Delsarte–Yudin bounds for 20 particles on the sphere S¹⁷ with the Coulomb repulsion 1/r

N = 20 classical particles lie on the unit sphere in ℝ¹⁸, and r is the chord between two. The energy E sums 1/r over all 190 pairs, and E₀ is its minimum.

Bounds are rounded outwards (lower ones down, upper ones up). Gaps come from the printed bounds.

With t = x·y = 1 − r²/2, a pair has f(t) = 1/(2 − 2t)^(1/2). The zonal polynomials of S¹⁷ are P₁ = t, P₂ = (18t² − 1)/17, P₃ = (20t³ − 3t)/17, P₄ = (440t⁴ − 120t² + 3)/323, … By the addition theorem, each structure factor S_k = 1 + (1/10) Σ_pairs P_k(t) is a sum of squares. For h = Σ c_k P_k,
E = 200 c₀ − 10 h(1) + Σ_pairs (f − h) + 10 Σ_(k≥1) c_k S_k,
so E₀ ≥ 200 c₀ − 10 h(1) if h ≤ f and c₁, c₂, … ≥ 0.

Where should h touch f? The uniform moments are ⟨t^j⟩ = 0, 1/18, 0, … If S₁ to S_m vanished, a particle's 19 partners would have Σ t^j = 20⟨t^j⟩ − 1 = −1, 1/9, −1, … up to j = m. Rule m, the Gauss or Radau quadrature for these sums, puts w partners at each root t of a polynomial. As f's derivatives are nonnegative, its Hermite interpolant there is an h ≤ f. Each has c_k ≥ 0, and proves E₀ ≥ 10 Σ w f. The last column is the rule's own 1 + Σ w P_(m+1)(t), which no real configuration can make negative. All entries are calculated from the unrounded t and w.
m | polynomial | t (w) | f(t) | lower bound | S_(m+1)
1 | 19t + 1 | −1/19 (19) | 0.6892 | 130.948 | −0.062
2 | (t + 1)(81t + 4) | −1 (0.06), −0.049 (18.94) | 0.5000, 0.6903 | 131.0274 | 1.1
At m = 3, 9t² + 153t + 8 has a root outside (−1, 1). Rule 2 has S₄ = 1.2, S₅ = 0.89, S₆ = 1.0, S₇ = 0.95, S₈ = 1.1, and nothing negative up to k = 14, so by duality those degrees add nothing.

For an explicit h of degree 2, round the nodes to −1, −0.05, −0.05 (doubled where h is tangent). Calculated unrounded and shown to 6 decimals, f's divided differences are
order 0: 0.5, 0.690066, 0.690066
order 1: 0.200069, 0.328603
order 2: 0.135299
h = 0.5 + 0.200069(t + 1) + 0.135299(t + 1)(t + 0.05)
= 0.706834 + 0.342133t + 0.135299t²
= 0.714351 + 0.342133 P₁ + 0.127782 P₂.
Here f − h = (t + 1)(t + 0.05)² f⁽³⁾(ξ)/6 ≥ 0, h(1) = 1.18427 and E₀ ≥ 131.027.

The best of 1000 numerical descents has, numerically, the same distances around every particle. Its pairs lie at t = −1/9 (×90), 0 (×100), where f = 0.6708, 0.7071. Its verified energy gives 131.0274 ≤ E₀ ≤ 131.0846. Random positions average 137.535, so the correlation energy (the amount that the upper bound saves) is 6.450. Relative to the correlation energy, the gap is 2.1% at degree 1 and 0.89% at 2.

Of the remaining gap of 0.0572, Σ (f − h) supplies over 99.9% (all shares are uncertified, and from unrounded values). Here the trial's pairs are assigned to the relaxed optimum's nearest shell in t:
r | partners, relaxed | partners, trial | share of gap
1.449 | 18.9 | 19 | over 99.9%
2.000 | 0.065 | 0 | 0%
The S_k supply under 0.1%. Forbidding P_k at degree 2 adds the last column to the relative gap. A 0 means zero within the solvers' tolerance.
k | c_k | loss
1 | 0.342 | 559%
2 | 0.128 | 1.2%
In every row, the relaxed S_k, trial S_k and share of gap are 0.

No slack term can exceed the gap, so a ground state has every r ≥ 1.06 (by interval bounds on the last f − h; the trial's least is 1.414) and S₁ ≤ 0.0572/(10c₁) ≤ 0.017, or |Σx| ≤ 0.59.